Bounds from concavity in the ionic t–V model on the chain at n = 3/8

Spinless fermions move on an infinite one-dimensional lattice with sites A and B in each cell. Each cell's bonds, with the far end's cell offset in brackets, are A–B, B–A(1). Each site has two bonds.

  H = Σ_bonds [−t T_ij + V n_i n_j] + Σ_sites ε n_i,

with T_ij = c†_i c_j + h.c. and n_i = c†_i c_i. Here t = 1 and V = 2; ε = 1 on A; ε = −1 on B. There are n = 3/8 fermions per site, or 3/4 per cell, and e is the ground-state energy per site. What do energy bounds at other values of V prove about w = ⟨∂H/∂V⟩ per site, in any ground state at V = 2?

Bounds on e and w are rounded outwards (lower ones down, upper ones up). Gaps come from the printed numbers.

Here w = ⟨n_i n_j⟩, averaged over equivalent terms. The ground state at V = 2 is a trial state at any other V, so e(V) ≤ e(2) + (V − 2)w. A lower bound at a larger V therefore limits w from below, and one at a smaller V from above.

Lower bounds come from Anderson's argument. In a symmetry-averaged state equivalent terms have equal means, so one cell of H − μ Σ n_i has the same mean as any cluster operator h with the same total coefficient for each type of term. That mean is at least the lowest level of h over all particle numbers. The coefficients are optimized on the sites A0 B0 A1 B1 A2 B2, and then on A0 B0 A1 B1 A2 B2 A3 B3 A4 B4 A5 B5 A6, there with T_ij and n_i n_j allowed on further pairs, in 3 s a point. Sites are named by position, so B1 is site B of cell 1. Upper bounds are from matrix-product states of bond dimension up to 56. The gap between the two is given relative to the energy that the upper bound gains over uncorrelated sites, filled at random so as to minimize just the on-site terms.

At V = 2, with sites numbered from 1 as listed, the coefficients on six sites, at μ = −0.63, round to
  h = −0.07 T_12 − 0.63 T_23 − 0.66 T_34 − 0.37 T_45 − 0.27 T_56 + 0.26 n_1 n_2 + 1.11 n_2 n_3 + 1.32 n_3 n_4 + 0.75 n_4 n_5 + 0.56 n_5 n_6 − 0.04 n_1 + 1.17 n_3 + 0.5 n_5 − 0.12 n_2 − 0.18 n_4 − 0.07 n_6.
With 0, 1, 2, … fermions the lowest levels are about 0.00, −0.69, −0.862, −0.861, −0.60, 1.30, 5.26. The proved minimum gives e ≥ [−0.8623 − 0.63 × 0.75]/2 = −0.6674. A separate certificate, not shown, has less rounded coefficients, and its own minimum over all particle numbers gives −0.6673.

At V = 4, the coefficients on six sites, at μ = −0.33, round to
  h = −0.06 T_12 − 0.68 T_23 − 0.7 T_34 − 0.33 T_45 − 0.23 T_56 + 0.56 n_1 n_2 + 2.39 n_2 n_3 + 2.73 n_3 n_4 + 1.33 n_4 n_5 + 0.99 n_5 n_6 − 0.09 n_1 + 1.1 n_3 + 0.32 n_5 − 0.24 n_2 − 0.33 n_4 − 0.1 n_6.
The levels are about 0.00, −0.85, −1.034, −1.034, −0.54, 2.14, 8.66. The proved minimum gives e ≥ [−1.0343 − 0.33 × 0.75]/2 = −0.6409. A separate certificate with less rounded coefficients gives −0.6408.

The table's other lower bounds, including all those on 13 sites, come from separate certificates that are not shown. Unless stated otherwise, what follows uses the better lower bound in each row.
V | lower bound, 6 sites | lower bound, 13 sites | upper bound | uncorrelated sites | gap
0 | −0.7168 | −0.7051 | – | – | –
0.5 | −0.7011 | −0.6885 | – | – | –
1 | −0.6879 | −0.6747 | −0.6715 | −0.3750 | 1.1%
1.5 | −0.6768 | −0.6631 | – | – | –
2 | −0.6673 | −0.6532 | −0.6498 | −0.3750 | 1.2%
3 | −0.6522 | −0.6375 | – | – | –
4 | −0.6408 | −0.6258 | −0.6221 | −0.3750 | 1.5%
6 | −0.6249 | −0.6095 | – | – | –
8 | −0.6144 | −0.5990 | – | – | –

The chords from V = 2 are:
  to 0: w ≤ (−0.6498 + 0.7051)/2 ≤ 0.028
  to 0.5: w ≤ (−0.6498 + 0.6885)/1.5 ≤ 0.026
  to 1: w ≤ (−0.6498 + 0.6747) ≤ 0.025
  to 1.5: w ≤ (−0.6498 + 0.6631)/0.5 ≤ 0.027
  to 3: w ≥ (−0.6375 + 0.6498) ≥ 0.012
  to 4: w ≥ (−0.6258 + 0.6498)/2 ≥ 0.012
  to 6: w ≥ (−0.6095 + 0.6498)/4 ≥ 0.010
  to 8: w ≥ (−0.5990 + 0.6498)/6 ≥ 0.008
So 0.012 ≤ w ≤ 0.025, from V = 3 and 1. The trial state has 0.018 (uncertified). With six sites the range is 0.006 to 0.034. The short chord to 1.5 is not the best, and over so small a step the gap 0.0034 amounts to 0.0068 in w.

At V = 1 the best chords go to 2 and 0: w ≥ (−0.6532 + 0.6715) ≥ 0.018 and w ≤ (−0.6715 + 0.7051) ≤ 0.034, against 0.026 in the trial state.
At V = 4 the best chords go to 6 and 3: w ≥ (−0.6095 + 0.6221)/2 ≥ 0.006 and w ≤ (−0.6221 + 0.6375) ≤ 0.016, against 0.010 in the trial state.
Thus w falls by at least 0.002 from V = 1 to 4. Concavity also fills in the table: e(2.5) is at least the average of −0.6532 and −0.6375, so at least −0.6454, and at most −0.6498 + 0.5 × (0.025) ≤ −0.6373.